Young-diagram inequalities for an SU(4) strip with three sites, two triangles and two pentagons per cell

For each n ∈ ℤ, the sites aₙ, bₙ and cₙ have four states (colours), P swaps two sites, and

H = Σₙ [P(aₙ, bₙ) + P(cₙ, bₙ₊₁) + P(aₙ, cₙ) + P(aₙ, bₙ₊₁) + P(bₙ, cₙ) + 2 P(cₙ, aₙ₊₂)].

Bound the ground-state energy per cell, e, in exact rationals.

Bounds are rounded outwards (lower ones down, upper ones up), but values after ≈ are rounded to the nearest. The gap and percentages come from the printed bounds.

Averaged over n, let x = ⟨P(aₙ, bₙ) + P(cₙ, bₙ₊₁)⟩/2, y = ⟨P(aₙ, cₙ)⟩, z = ⟨P(aₙ, bₙ₊₁) + P(bₙ, cₙ)⟩/2 and u = ⟨P(cₙ, aₙ₊₂)⟩, so that e = 2x + y + 2z + 2u. A block here is two groups of sites, with one coupling inside each and one between them. The sum P(A) of all swaps in a group equals Σ(column − row) over the boxes of its Young diagram, which has at most four rows and is written by row lengths. The swaps across are P(A; B) = P(A ∪ B) − P(A) − P(B), and α⊗β → γ gives the diagrams of A, B and A ∪ B. A block's lowest level, averaged over its images under the lattice's symmetries, is a linear inequality on the means, and a linear program combines these.

Single bonds give x ≥ −1, y ≥ −1, z ≥ −1 and u ≥ −1, so e ≥ −2 − 1 − 2 − 2 = −7. Such blocks of three or four gain nothing in x, y, z and u alone.

Blocks of five sites:
- P(a₁, b₁, b₂, a₃; c₁) is least for [211]⊗[1] → [2111], at −5 + 2 = −3, so x + y + z + u ≥ −3 (the last optimum had −4).
- P(a₁, c₁, a₂, c₂; b₂) is least for [211]⊗[1] → [2111], at −5 + 2 = −3, so x + z ≥ −3/2 (was −2).
Then e = (x + y + z + u) + (x + z) + u ≥ −3 − 3/2 − 1 = −11/2 = −5.5. An optimal point is x = −1/2, y = −1/2, z = −1, u = −1. Such blocks of six gain nothing in x, y, z and u alone.

Bring in the uncoupled p = ⟨P(aₙ, aₙ₊₂) + P(cₙ, cₙ₊₂)⟩/2, which must cancel in the end:
- 2P(b₁, b₂, a₃; a₁, c₁) − P(a₁, c₁) is least for [111]⊗[2] → [2111], at 2(−5 + 3 − 1) − 1 = −7, tied with [21]⊗[11] → [2111] and [21]⊗[2] → [221], so 4x − y + 4z + 2u + 2p ≥ −7.
- 2P(a₁, a₃; c₁) − P(a₁, a₃) is least for [11]⊗[1] → [111], at 2(−3 + 1) − (−1) = −3, tied with [2]⊗[1] → [21], so 2y + 2u − p ≥ −3.
Then e = (1/3)(4x − y + 4z + 2u + 2p) + (2/3)(x + z) + (2/3)(2y + 2u − p) ≥ −7/3 − 1 − 2 = −16/3 ≈ −5.3333. An optimal point is x = −1/2, y = −2/3, z = −1, u = −5/6, p = 0.

Bring in the uncoupled q = ⟨P(bₙ, aₙ₊₁) + P(cₙ, bₙ₊₂)⟩/2, r = ⟨P(bₙ, bₙ₊₁)⟩ and t = ⟨P(bₙ, aₙ₊₂) + P(cₙ, bₙ₊₃)⟩/2, which must cancel in the end:
- P(a₁, b₁, c₁, b₂, a₃) is least in [2111], at −1 − 2 − 3 + 1 = −5, so 2x + y + 2z + u + p + q + r + t ≥ −5.
- 3P(b₁, b₂, a₃; c₁) − P(b₁, b₂, a₃) is least for [111]⊗[1] → [1111], at 3(−6 + 3) − (−3) = −6, tied with [21]⊗[1] → [211] and [3]⊗[1] → [31], so 3x + 3z + 3u − q − r − t ≥ −6.
Then e = (1/3)(2x + y + 2z + u + p + q + r + t) + (1/3)(x + z) + (1/3)(3x + 3z + 3u − q − r − t) + (1/3)(2y + 2u − p) ≥ −5/3 − 1/2 − 2 − 1 = −31/6 ≈ −5.1667. An optimal point is x = −3/5, y = −5/6, z = −9/10, u = −2/3, p = 0, q = 1/10, r = 0, t = −3/5.

All two-group blocks of up to six among nine consecutive sites (ordered a₁, b₁, c₁, a₂, …), with 17 unknowns, give e ≥ −5.1224 from 13 inequalities, a separate certificate that is not printed. The uncoupled p, q, r and t were picked with hindsight, by trying subsets of the means in this program's certificate.

From above, take products of antisymmetrized blocks. A swap is −1 inside one, and between blocks its mean is the chance of equal colours. Periods of 1, 2, 3 and 4 cells were searched.
- Single sites, repeated every cell: give colour 1 to a₁, colour 2 to b₁ and colour 3 to c₁. Then x = 0, y = 0, z = 0 and u = 0, so e ≤ 0.
- Pairs, repeated every three cells: antisymmetrize c₁a₃ in colours {1, 2}, c₂a₄ in colours {1, 3} and c₃a₅ in colours {2, 3}; give colour 4 to b₁, b₂, b₃. Then x = 0, y = 1/4, z = 0 and u = −1, so e ≤ −7/4 = −1.75.
- Up to four sites, repeated every four cells: antisymmetrize a₁b₁c₁b₂ in a singlet, c₂a₄ in colours {1, 2}, a₃b₃c₃b₄ in a singlet and c₄a₆ in colours {3, 4}. Then x = (−4×1 + 4×1/4)/8 = −3/8, y = (−2×1 + 2×0)/4 = −1/2, z = (−4×1 + 4×1/4)/8 = −3/8 and u = (2×1/4 − 2×1)/4 = −3/8, so e ≤ −11/4 = −2.75.

Numerically, weighted clusters of 8 sites certify e ≥ −4.948 (1 s for the best cluster tried), and a matrix-product state of bond dimension 32 certifies e ≤ −3.503 (21 s). The gap between the rational bounds −5.1224 (from all two-group blocks) and −11/4 is 2.37, about 45% of the best upper bound's depth below the infinite-temperature energy of 1.75.

The matrix-product state has x = −0.593, y = −0.819, z = −0.505, u = −0.245, p = 0.097, q = 0.437, r = −0.162 and t = 0.224 (uncertified).

With coupling J on the u bonds, e = 2x + y + 2z + Ju. Leaving out the uncoupled pairs, the inequalities above give:

J | optimal x, y, z, u | e ≥
0 to 1 | −2/3, −1, −5/6, −1/2 | −4 − (1/2)J
1 to 4 | −1/2, −1/2, −1, −1 | −7/2 − J